Weighted clusters for the transverse-field Ising ferromagnet on the bond-decorated dice lattice, J = (−1, −1), h = 1.5

Spins 1/2 with Pauli matrices X, Y, Z sit on the infinite dice lattice with an extra site on every bond. Its 2D cell has nine sites (A, B1, B2, C1 to C6), and C1(1,0) is C1 shifted by (1,0) cells. Each cell's twelve bonds form two symmetry classes:
class 1, J₁ = −1: B1–C1, B1–C2, B1–C3, B2–C4, B2–C5, B2–C6 (making three-arm stars)
class 2, J₂ = −1: A–C1(1,0), A–C2, A–C3(0,1), A–C4, A–C5(1,−1), A–C6(1,0) (making six-arm stars)
H = Σ J ZᵢZⱼ − h Σ Xᵢ counts each bond once, with h = 1.5. Bound the ground-state energy per site, e.

Bounds are rounded outwards (lower ones down, upper ones up). Unless stated otherwise, gaps and percentages come from the printed numbers.

Let z₁, z₂ be the means of ⟨ZZ⟩ over each class and x(A), x(B), x(C) those of ⟨X⟩ over each letter's sites. Then e = −(2/3)z₁ − (2/3)z₂ − (1/6)x(A) − (1/3)x(B) − x(C). A site's X term anticommutes with its half of its bonds, of norm 3 at an A site, 1.5 at a B site and 1 at a C site. Their squares add, so e ≥ −(1/9)√(1.5² + 3²) − (2/9)√(1.5² + 1.5²) − (2/3)√(1.5² + 1²) ≥ −2.0460.

Any state bounds e from above. These repeat a unit along the given cell vectors, perhaps with commuting or disjoint gates on top, so that interval arithmetic can evaluate them on the infinite lattice.
optimized unit | repeated by | e ≤
nine unentangled spins | (1,0) (0,1) | −1.7898
nine spins with 12 commuting gates exp(−iθSᶻSᶻ), one a bond, in local axes | (1,0) (0,1) | −1.8054
one 15-site and one 12-site cluster | (1,0) (1,−3) | −1.8027
one 16-site and one 11-site cluster joined by four 4-site and two 3-site gates | (1,1) (1,−2) | −1.8073

For Anderson's cluster bound, spread one cell's total couplings, −6 for z₁, −6 for z₂, −1.5 for x(A), −3 for x(B) and −9 for x(C), over the matching terms in a cluster, to make an operator W. Averaged over its symmetry copies, ⟨W⟩ = 9e in the ground state, so e ≥ λ/9 for its lowest eigenvalue λ. The weights can be tuned, and other terms added with weights that cancel over equivalent places, since neither changes that average. These are six of 45 clusters tried with tuned weights, each the best trade-off of bound and simplicity in its size range, except III, picked as a weaker contrast:
I, B1 with two of its three neighbours and two further sites: B1, C2, C3, A, A(0,−1)
II, B1 with its three neighbours and three further sites: B1, C1, C2, C3, A, A(−1,0), A(0,−1)
III, C1 with its two neighbours and four further sites: C1, A(−1,0), B1, C2(−1,0), C3(−1,1), B1(−1,0), B1(−1,1)
IV, C1 with its two neighbours and six further sites: C1, A(−1,0), B1, C6, C5(0,−1), C2, C3, A, A(0,−1)
V, C1 with its two neighbours and eight further sites: C1, A(−1,0), B1, C6, C5(0,−1), C2(−1,0), C3(−1,1), C2, C3, A, A(0,−1)
VI, C1 with its two neighbours and ten further sites: C1, A(−1,0), B1, C6, C5(0,−1), C2(−1,0), C3(−1,1), C2, C3, B1(−1,0), B1(−1,1), A, A(0,−1)

The table has certified lower bounds on e, with the number of free weights in brackets. The gap is from a row's best bound to the best trial state's energy, relative to that energy's magnitude, 1.8073.
cluster | sites | bonds by class | equal weights | tuned weights | added pair terms | added three-site terms | gap | seconds
I | 5 | 2+2 | −1.8549 | none free | none free | none free | 2.6% | <0.1
II | 7 | 3+3 | −1.8347 | none free | none free | none free | 1.5% | <0.1
III | 7 | 3+3 | −1.8508 | none free | none free | none free | 2.4% | <0.1
IV | 9 | 3+5 | −1.8573 | −1.8234 (6) | −1.8191 (30) | −1.8190 (129) | 0.65% | 3
V | 11 | 3+7 | −1.8766 | −1.8179 (8) | −1.8130 (46) | not run | 0.32% | 4
VI | 13 | 5+7 | −1.8769 | −1.8156 (10) | −1.8113 (65) | not run | 0.22% | 63
On VI, tuned weights close 88% of the gap from −1.8769 and added pair terms 6.2%.

Number the sites of V from 1 to 11. Each row's terms share its weight evenly.
for | terms | equal weight | mean in a ground state of that W | tuned weight
z₁ | 1–3 | −2 | 0.712 | −2.6
z₁ | 3–8, 3–9 | −4 | 0.703 | −3.4
z₂ | 1–2 | −6/7 | 0.747 | −2.3
z₂ | 2–4, 2–5 | −12/7 | 0.511 | −1.1
z₂ | 2–6, 2–7 | −12/7 | 0.511 | −1.2
z₂ | 8–10, 9–11 | −12/7 | 0.662 | −1.4
x(A) | 2 | −0.5 | 0.383 | −1.2
x(A) | 10, 11 | −1 | 0.677 | −0.3
x(B) | 3 | −3 | 0.562 | −3
x(C) | 1 | −9/7 | 0.547 | −3.7
x(C) | 4, 5 | −18/7 | 0.856 | −0.9
x(C) | 6, 7 | −18/7 | 0.856 | −0.9
x(C) | 8, 9 | −18/7 | 0.569 | −3.5
Equal weights let x(C) be 0.547 on site 1 but 0.856 on the equivalent site 4. Tuning gives these two terms the weights −3.7 and −0.45, and both means become 0.711 in a mixture of the tuned W's lowest states. With these rounded weights, interval Cholesky factorization proves W ≥ −16.3629, so e ≥ −1.8181. The table's −1.8179 comes from a separate certificate, with the weights tuned to seven decimals.

That optimum still tells apart operators that the lattice makes equivalent. Added terms equalize the sets (a), (b) and (c) in turn, each the best of up to four tried, using seven of the 38 further free weights.
set | added terms | mean just before its turn | weight
(a) | Y₁Y₂ | −0.147 | −0.361
(a) | Y₂Y₄, Y₂Y₅ | −0.093 | 0.267
(a) | Y₂Y₆, Y₂Y₇ | −0.093 | 0.398
(a) | Y₈Y₁₀, Y₉Y₁₁ | −0.138 | −0.304
(b) | Z₂Z₁₀, Z₂Z₁₁ | 0.749 | −0.404
(b) | Z₁₀Z₁₁ | 0.810 | 0.404
(c) | Z₁Z₁₀, Z₁Z₁₁ | 0.610 | −0.022
(c) | Z₂Z₈, Z₂Z₉ | 0.606 | −0.309
(c) | Z₄Z₁₀, Z₅Z₁₁ | 0.645 | 0.223
(c) | Z₉Z₁₀, Z₈Z₁₁ | 0.614 | 0.108
The 13 earlier weights are now −2.471, −3.529, −2.873, −0.733, −0.448, −1.946, −1.375, −0.125, −3, −4.105, −0.378, −0.352, −4.165. With this rounding, W ≥ −16.3232, so e ≥ −1.8137, a gain of 0.0044. With unrounded weights, the three steps bring 49%, 40% and 11% of the gain. The table's −1.8130 comes from a separate certificate, with all 46 free weights tuned to seven decimals.

The best lower bound is the table's entry for VI with added pair terms, whose certificate isn't printed. So −1.8113 ≤ e ≤ −1.8073, which is 0.0175 to 0.0215 below the unentangled state's −1.7898. Quantum Monte Carlo on 900 sites at temperature 1/10 gives an uncertified −1.8081 ± 0.0004.
uncertified mean | optimum of cluster VI | best trial state | difference × coefficient in e
z₁ | 0.5977 | 0.6155 | −0.0119
z₂ | 0.6574 | 0.6806 | −0.0155
x(A) | 0.4163 | 0.3659 | 0.0084
x(B) | 0.6262 | 0.6086 | 0.0059
x(C) | 0.6964 | 0.6795 | 0.0169
The last column adds up to 0.0038, which differs from cluster VI's gap of 0.0040 owing to rounding.

Retuning cluster V, without added terms, at other values of h gives these bounds, beside some of its uncertified means:
h | e ≥ | x(A) | x(B) | x(C)
0 | −1.3334 | 0.00 | 0.00 | 0.00
0.5 | −1.3866 | 0.09 | 0.17 | 0.25
1 | −1.5461 | 0.21 | 0.38 | 0.48
2 | −2.2059 | 0.75 | 0.85 | 0.88
2.5 | −2.6551 | 0.87 | 0.92 | 0.94
3.5 | −3.6061 | 0.94 | 0.96 | 0.97
Used as a trial state at another h, the original ground state has energy e + (−(1/9)x(A) − (2/9)x(B) − (2/3)x(C))(h − 1.5), which can't be below that row's bound. Since e ≤ −1.8073, h = 2 gives (1/9)x(A) + (2/9)x(B) + (2/3)x(C) ≤ (−2.2059 + 1.8073)/(−0.5) ≤ 0.798 and h = 1 gives (1/9)x(A) + (2/9)x(B) + (2/3)x(C) ≥ (−1.5461 + 1.8073)/0.5 ≥ 0.522.